Traces of powers of H for the XY model in a field on a triangle

Each site has a spin ½ with Pauli matrices X, Y, Z, and a string is a product of these. From symmetries and four moments of the spectrum, bound the lowest eigenvalue E₀ of
  (a) H = −X₁X₂ − X₁X₃ − X₂X₃ − 3Y₁Y₂ − 3Y₁Y₃ − 3Y₂Y₃ − 2Z₁ − 2Z₂ − 2Z₃
  (b) H = 3X₁X₂ + 3X₁X₃ + 3X₂X₃ − Y₁Y₂ − Y₁Y₃ − Y₂Y₃ − 3Z₁ − 3Z₂ − 3Z₃

Bounds are rounded outwards (lower ones down, upper ones up). Percentages come from the rounded numbers as printed.

(a) Let τ be the trace divided by 8, which picks out the constant term. Then τ(H) = 0 and τ(H²) = 1 + 1 + 1 + 9 + 9 + 9 + 4 + 4 + 4 = 42. The commuting pairs give
  2(−X₁X₂)(−X₁X₃) = 2X₂X₃
  2(−X₁X₂)(−X₂X₃) = 2X₁X₃
  2(−X₁X₂)(−3Y₁Y₂) = −6Z₁Z₂
  2(−X₁X₂)(−2Z₃) = 4X₁X₂Z₃
  2(−X₁X₃)(−X₂X₃) = 2X₁X₂
  2(−X₁X₃)(−3Y₁Y₃) = −6Z₁Z₃
  2(−X₁X₃)(−2Z₂) = 4X₁Z₂X₃
  2(−X₂X₃)(−3Y₂Y₃) = −6Z₂Z₃
  2(−X₂X₃)(−2Z₁) = 4Z₁X₂X₃
  2(−3Y₁Y₂)(−3Y₁Y₃) = 18Y₂Y₃
  2(−3Y₁Y₂)(−3Y₂Y₃) = 18Y₁Y₃
  2(−3Y₁Y₂)(−2Z₃) = 12Y₁Y₂Z₃
  2(−3Y₁Y₃)(−3Y₂Y₃) = 18Y₁Y₂
  2(−3Y₁Y₃)(−2Z₂) = 12Y₁Z₂Y₃
  2(−3Y₂Y₃)(−2Z₁) = 12Z₁Y₂Y₃
  2(−2Z₁)(−2Z₂) = 8Z₁Z₂
  2(−2Z₁)(−2Z₃) = 8Z₁Z₃
  2(−2Z₂)(−2Z₃) = 8Z₂Z₃
so H² = 42 + 2X₂X₃ + 2X₁X₃ + 2Z₁Z₂ + 4X₁X₂Z₃ + 2X₁X₂ + 2Z₁Z₃ + 4X₁Z₂X₃ + 2Z₂Z₃ + 4Z₁X₂X₃ + 18Y₂Y₃ + 18Y₁Y₃ + 12Y₁Y₂Z₃ + 18Y₁Y₂ + 12Y₁Z₂Y₃ + 12Z₁Y₂Y₃. Pairing equal strings, τ(H³) = −2 − 2 − 2 − 3·18 − 3·18 − 3·18 = −168 and τ(H⁴) = 42² + 2² + 2² + 2² + 4² + 2² + 2² + 4² + 2² + 4² + 18² + 18² + 12² + 18² + 12² + 12² = 3240.

By Samuelson's inequality, a value taken by a fraction w of a list is within √(variance·(1/w − 1)) of its mean. With w = 1/8, E₀ ≥ −√(42·7) = −7√6 ≥ −17.1465.

The same inequality holds for the spectrum of H². For H², the variance is τ(H⁴) − τ(H²)². Here the mean is 42 and the variance is 3240 − 1764 = 1476. So E₀² ≤ 42 + √(1476·7) = 42 + 6√287, and E₀ ≥ −11.9853.

The best mixed state proportional to (H − b)² has as its energy the lower root of τ(H²)x² − τ(H³)x − τ(H²)². From 42x² + 168x − 1764 = 0, E₀ ≤ −2 − √46 ≤ −8.7823. To do better, take the state (unnormalized, with Z = 1 on ↑):
  3|↑↑↓⟩ + 3|↑↓↑⟩ + 3|↓↑↑⟩ − |↓↓↓⟩ on sites 1, 2 and 3, with ⟨Z₁⟩ = ⟨Z₂⟩ = ⟨Z₃⟩ = 2/7, ⟨X₁X₂⟩ = ⟨X₁X₃⟩ = ⟨X₂X₃⟩ = 3/7, ⟨Y₁Y₂⟩ = ⟨Y₁Y₃⟩ = ⟨Y₂Y₃⟩ = 6/7
This gives ⟨H⟩ = −3/7 − 3/7 − 3/7 − 3·(6/7) − 3·(6/7) − 3·(6/7) − 2·(2/7) − 2·(2/7) − 2·(2/7) = −75/7 ≤ −10.7142.

Hence −11.9853 ≤ E₀ ≤ −10.7142, a gap of 12% of the trial energy's depth below the spectrum's mean (at 0). Numerically (uncertified) E₀ ≈ −10.7178, so the lower bound has over 99% of the slack.

(b) Here τ(H²) = 9 + 9 + 9 + 1 + 1 + 1 + 9 + 9 + 9 = 57. The commuting pairs give
  2(3X₁X₂)(3X₁X₃) = 18X₂X₃
  2(3X₁X₂)(3X₂X₃) = 18X₁X₃
  2(3X₁X₂)(−Y₁Y₂) = 6Z₁Z₂
  2(3X₁X₂)(−3Z₃) = −18X₁X₂Z₃
  2(3X₁X₃)(3X₂X₃) = 18X₁X₂
  2(3X₁X₃)(−Y₁Y₃) = 6Z₁Z₃
  2(3X₁X₃)(−3Z₂) = −18X₁Z₂X₃
  2(3X₂X₃)(−Y₂Y₃) = 6Z₂Z₃
  2(3X₂X₃)(−3Z₁) = −18Z₁X₂X₃
  2(−Y₁Y₂)(−Y₁Y₃) = 2Y₂Y₃
  2(−Y₁Y₂)(−Y₂Y₃) = 2Y₁Y₃
  2(−Y₁Y₂)(−3Z₃) = 6Y₁Y₂Z₃
  2(−Y₁Y₃)(−Y₂Y₃) = 2Y₁Y₂
  2(−Y₁Y₃)(−3Z₂) = 6Y₁Z₂Y₃
  2(−Y₂Y₃)(−3Z₁) = 6Z₁Y₂Y₃
  2(−3Z₁)(−3Z₂) = 18Z₁Z₂
  2(−3Z₁)(−3Z₃) = 18Z₁Z₃
  2(−3Z₂)(−3Z₃) = 18Z₂Z₃
so H² = 57 + 18X₂X₃ + 18X₁X₃ + 24Z₁Z₂ − 18X₁X₂Z₃ + 18X₁X₂ + 24Z₁Z₃ − 18X₁Z₂X₃ + 24Z₂Z₃ − 18Z₁X₂X₃ + 2Y₂Y₃ + 2Y₁Y₃ + 6Y₁Y₂Z₃ + 2Y₁Y₂ + 6Y₁Z₂Y₃ + 6Z₁Y₂Y₃. Pairing equal strings, τ(H³) = 3·18 + 3·18 + 3·18 − 2 − 2 − 2 = 156 and τ(H⁴) = 57² + 18² + 18² + 24² + 18² + 18² + 24² + 18² + 24² + 18² + 2² + 2² + 6² + 2² + 6² + 6² = 7041.

With w = 1/8, E₀ ≥ −√(57·7) = −√399 ≥ −19.9750.

The same inequality holds for the spectrum of (H − 9/2)². For (H − a)², the mean is τ(H²) + a² and the variance is τ(H⁴) − τ(H²)² − 4aτ(H³) + 4a²τ(H²). Here the mean is 57 + 81/4 = 309/4 and the variance is 7041 − 3249 − 2808 + 4617 = 5601. So (E₀ − 9/2)² ≤ 309/4 + √(5601·7) = 309/4 + √39207, and E₀ ≥ −12.0909.

From 57x² − 156x − 3249 = 0, E₀ ≤ −6.3044. To do better, take the state:
  5|↑↑↑⟩ − |↑↓↓⟩ − |↓↑↓⟩ − |↓↓↑⟩ on sites 1, 2 and 3, with ⟨Z₁⟩ = ⟨Z₂⟩ = ⟨Z₃⟩ = 6/7, ⟨X₁X₂⟩ = ⟨X₁X₃⟩ = ⟨X₂X₃⟩ = −2/7, ⟨Y₁Y₂⟩ = ⟨Y₁Y₃⟩ = ⟨Y₂Y₃⟩ = 3/7
This gives ⟨H⟩ = 3·(−2/7) + 3·(−2/7) + 3·(−2/7) − 3/7 − 3/7 − 3/7 − 3·(6/7) − 3·(6/7) − 3·(6/7) = −81/7 ≤ −11.5714.

Hence −12.0909 ≤ E₀ ≤ −11.5714, a gap of 4.5% of the trial energy's depth below the spectrum's mean (at 0). Numerically E₀ ≈ −11.5830, so the lower bound has 98% of the slack.